Interstitial ordering on the simple cubic lattice, with a hard core, V₆, V₇ and V₈

The infinite simple cubic lattice consists of the integer points (x, y, z), with metric R² = x² + y² + z². Each site has an occupation n = 0 or 1, and H = Σ V nᵢnⱼ, counting each pair once, with couplings labelled by symmetry class. No two particles may form a pair of class 1, 2, 3, 4 or 5. The particles model guest atoms in the large cages of a perovskite framework, ignoring any lower symmetry of the host.

class | R² | example | pairs per site
1 | 1 | (0,0,0) to (1,0,0) | 3
2 | 2 | (0,0,0) to (1,1,0) | 6
3 | 3 | (0,0,0) to (1,1,1) | 4
4 | 4 | (0,0,0) to (2,0,0) | 3
5 | 5 | (0,0,0) to (2,1,0) | 12
6 | 6 | (0,0,0) to (2,1,1) | 12
7 | 8 | (0,0,0) to (2,2,0) | 6
8 | 9 | (0,0,0) to (2,2,1) | 12

Bound the least energy per site E₀ at each filling θ from 0 to close packing, for (V₆, V₇, V₈) = (6, −3, −1), (10, 6, 9) and (3, 2, 1).

With spatial averages θ = ⟨n⟩ and P = ⟨nᵢnⱼ⟩, the energy per site is E = 12V₆P₆ + 6V₇P₇ + 12V₈P₈. An inequality that holds in every state of a small cluster can be averaged over all the cluster's symmetry images. That makes it a linear constraint on these moments in any configuration, periodic or not. Below, a, b, c, … are the values on a cluster's sites, in order, and brackets give the classes of their pairs. Coexisting domains of two structures attain the chord between their points (θ, E). Kanamori's method proves a chord to be E₀ by writing E minus the chord as a sum of nonnegative terms.

For (6, −3, −1), E = 72P₆ − 18P₇ − 12P₈. A search of periodic cells suggests these structures, with moments (θ, P₆, P₇, P₈):
I: the empty lattice; (0, 0, 0, 0); E = 0
II: particles only at (0,0,0), with periods (2,2,0), (2,0,2), (0,2,2) (16-site cell); (1/16, 0, 1/16, 0); E = −9/8
III: particles only where 3x + 5y − z ≡ 0 mod 12 (12-site cell); (1/12, 1/36, 1/72, 0); E = 7/4

On the 5-site cluster a (0,0,0), b (1,0,0), c (0,1,0), d (0,0,1), e (2,2,1) [ab, ac, ad, bc, bd, cd excluded; be, ce in class 6; de in 7; ae in 8], L₁ = ⟨e(1−a)(1−b)(1−c)(1−d)⟩ = θ − 2P₆ − P₇ − P₈ ≥ 0.
Chord I–II is exact, as E + 18θ = 18L₁ + 108P₆ + 6P₈ ≥ 0.
On the tetrahedron a (−1,−1,−1), b (1,0,0), c (0,1,0), d (0,0,1) [bc, bd, cd excluded; ab, ac, ad in 6], the integer N = b+c+d−a has ⟨N⟩ = 2θ and ⟨N²⟩ = 4θ − 6P₆, so N(N−1) ≥ 0 gives L₂ = θ − 3P₆ ≥ 0.
On a (0,0,−1), b (1,0,−1), c (0,1,−1), d (1,1,−1), e (0,−1,0), f (1,−1,0), g (−1,0,0), k (0,0,0), l (1,0,0), m (2,0,0), o (−1,1,0), p (0,1,0), r (1,1,0), s (0,2,0), t (0,0,1), u (1,0,1), v (0,1,1), w (1,1,1), add these lines, whose means follow the arrows:
  −(a + b + c + d + e + f + g + k + l + o + p + r + t + u + v + w) → −16θ
  aw + bo + bv + cf + cu + de + dg + dt + ew + fv + gw + ou → 12P₆
  fo − ms → 0, in class 7
Over 41 allowed states the least sum is −1, so L₃ = 1 − 16θ + 12P₆ ≥ 0.
Chord II–III is not proved: E − (138θ − 10) = 18L₁ + 4L₂ + 10L₃ + 6P₈ ≥ 0 falls 1/4 short, at moments (1/12, 1/36, 1/36, 0) for which no structure was found.
Also 1/12 − θ = (1/3)L₂ + (1/12)L₃, so III is close-packed.

A linear program at fixed θ also bounds E₀, starting from the range that the one-site moment leaves each term alone (Fréchet's inequalities). The table gives its bound at the θ of II and III as larger clusters are admitted, and the worst gap there, relative to |E| = 7/4 of III.

θ | 1/16 | 1/12 | gap
each term alone (Fréchet) | −15/8 | −5/2 | 243%
plus L on ≤ 4 sites | −15/8 | −5/2 | 243%
plus L on ≤ 5 sites | −9/8 | −3/2 | 186%
plus L on ≤ 18 sites | −9/8 | 3/2 | 14%

For (10, 6, 9), E = 120P₆ + 36P₇ + 108P₈. The candidates are:
I: θ = 0, E = 0
IV: particles only at (0,0,0), with periods (3,−1,0), (1,0,3), (0,3,1) (26-site cell); (1/26, 0, 0, 0); E = 0
V: particles only where 5x − y + 3z ≡ 0 mod 14 (14-site cell); (1/14, 1/56, 0, 0); E = 15/7
III: θ = 1/12, E = 23/6

Chord I–IV is exact, as E = 120P₆ + 36P₇ + 108P₈ ≥ 0.
On a (0,0,0), b (1,0,0), c (2,0,0), d (0,1,0), e (1,1,0), f (2,1,0), g (0,2,0), k (1,2,0), l (2,2,0), m (0,0,1), o (1,0,1), p (2,0,1), r (0,1,1), s (1,1,1), t (2,1,1), u (0,2,1), v (1,2,1), w (2,2,1), β (1,0,2), γ (0,1,2), ζ (1,1,2), η (2,1,2), κ (1,2,2), add:
  −(a + b + c + d + e + f + g + k + l + m + o + p + r + s + t + u + v + w + β + γ + ζ + η + κ) → −23θ
  at + av + aζ + bu + bw + bγ + bη + cr + cv + cζ + dp + dw + dβ + dκ + fm + fu + fβ + fκ + go + gt + gζ + km + kp + kγ + kη + lo + lr + lζ + mη + mκ + pγ + pκ + uβ + uη + wβ + wγ → 36P₆
  al + bκ + cg + dη + fγ + kβ + mw + pu → 8P₇
  aw + aη + aκ + cu + cγ + cκ + gp + gβ + gη + lm + lβ + lγ → 12P₈
Over 90 allowed states the least sum is −1, so L₄ = 1 − 23θ + 36P₆ + 8P₇ + 12P₈ ≥ 0.
Chord IV–V is not proved: E − (65θ − 65/23) = (65/23)L₄ + (420/23)P₆ + (308/23)P₇ + (1704/23)P₈ ≥ 0 falls 15/46 short, at moments (1/23, 0, 0, 0) for which no structure was found.
On a (0,0,0), b (2,0,0), c (0,2,0), d (2,2,0), e (1,1,2) [ab, ac, bd, cd excluded; ae, be, ce, de in 6; ad, bc in 7], N = a+b+c+d−e has ⟨N⟩ = 3θ and ⟨N²⟩ = 5θ − 8P₆ + 4P₇, so N(N−1) ≥ 0 gives L₅ = θ − 4P₆ + 2P₇ ≥ 0.
On a (0,0,0), b (1,0,0), c (2,0,0), d (0,1,0), e (1,1,0), f (2,1,0), g (0,2,0), k (1,2,0), l (2,2,0), m (0,0,1), o (1,0,1), p (2,0,1), r (0,1,1), s (1,1,1), t (2,1,1), u (0,2,1), v (1,2,1), w (2,2,1) [129 pairs excluded; at, av, bu, bw, cr, cv, dp, dw, fm, fu, go, gt, km, kp, lo, lr in 6; al, cg, mw, pu in 7; aw, cu, gp, lm in 8], N = a+b+c+d+e+f+g+k+l+m+o+p+r+s+t+u+v+w has ⟨N⟩ = 18θ and ⟨N²⟩ = 18θ + 32P₆ + 8P₇ + 8P₈, so (N−1)(N−2) ≥ 0 gives L₆ = 1 − 18θ + 16P₆ + 4P₇ + 4P₈ ≥ 0.
Chord V–III is exact, as E − (142θ − 8) = 2L₅ + 8L₆ + 76P₈ ≥ 0.

For (3, 2, 1), E = 36P₆ + 12P₇ + 12P₈. The candidates are:
I: θ = 0, E = 0
IV: θ = 1/26, E = 0
VI: particles only where 5x + 8y − z ≡ 0 mod 24 (24-site cell); (1/24, 0, 0, 1/288); E = 1/24
VII: particles only at (0,0,0), with periods (1,1,2), (3,0,0), (0,3,0) (18-site cell); (1/18, 1/216, 0, 1/108); E = 5/18
V: θ = 1/14, E = 9/14
III: θ = 1/12, E = 7/6

Chord I–IV is exact, as E = 36P₆ + 12P₇ + 12P₈ ≥ 0.
Chord IV–VI is not proved: E − (13θ − 13/23) = (13/23)L₄ + (360/23)P₆ + (172/23)P₇ + (120/23)P₈ ≥ 0 falls 3/46 short.
Chord VI–VII is not proved: E − (17θ − 17/23) = (17/23)L₄ + (216/23)P₆ + (140/23)P₇ + (72/23)P₈ ≥ 0 falls 5/69 short, at moments (1/23, 0, 0, 0) for which no structure was found.
Chord VII–V is exact, as E − (23θ − 1) = L₄ + 4P₇ ≥ 0.
Chord V–III is exact, as E − (44θ − 5/2) = L₅ + (5/2)L₆ + 2P₈ ≥ 0.
So at chemical potential μ the ground state has θ = 1/14 for 23 < μ < 44. This leaves out the structures next to an unproved chord.

The searches whose results were kept took 4 s.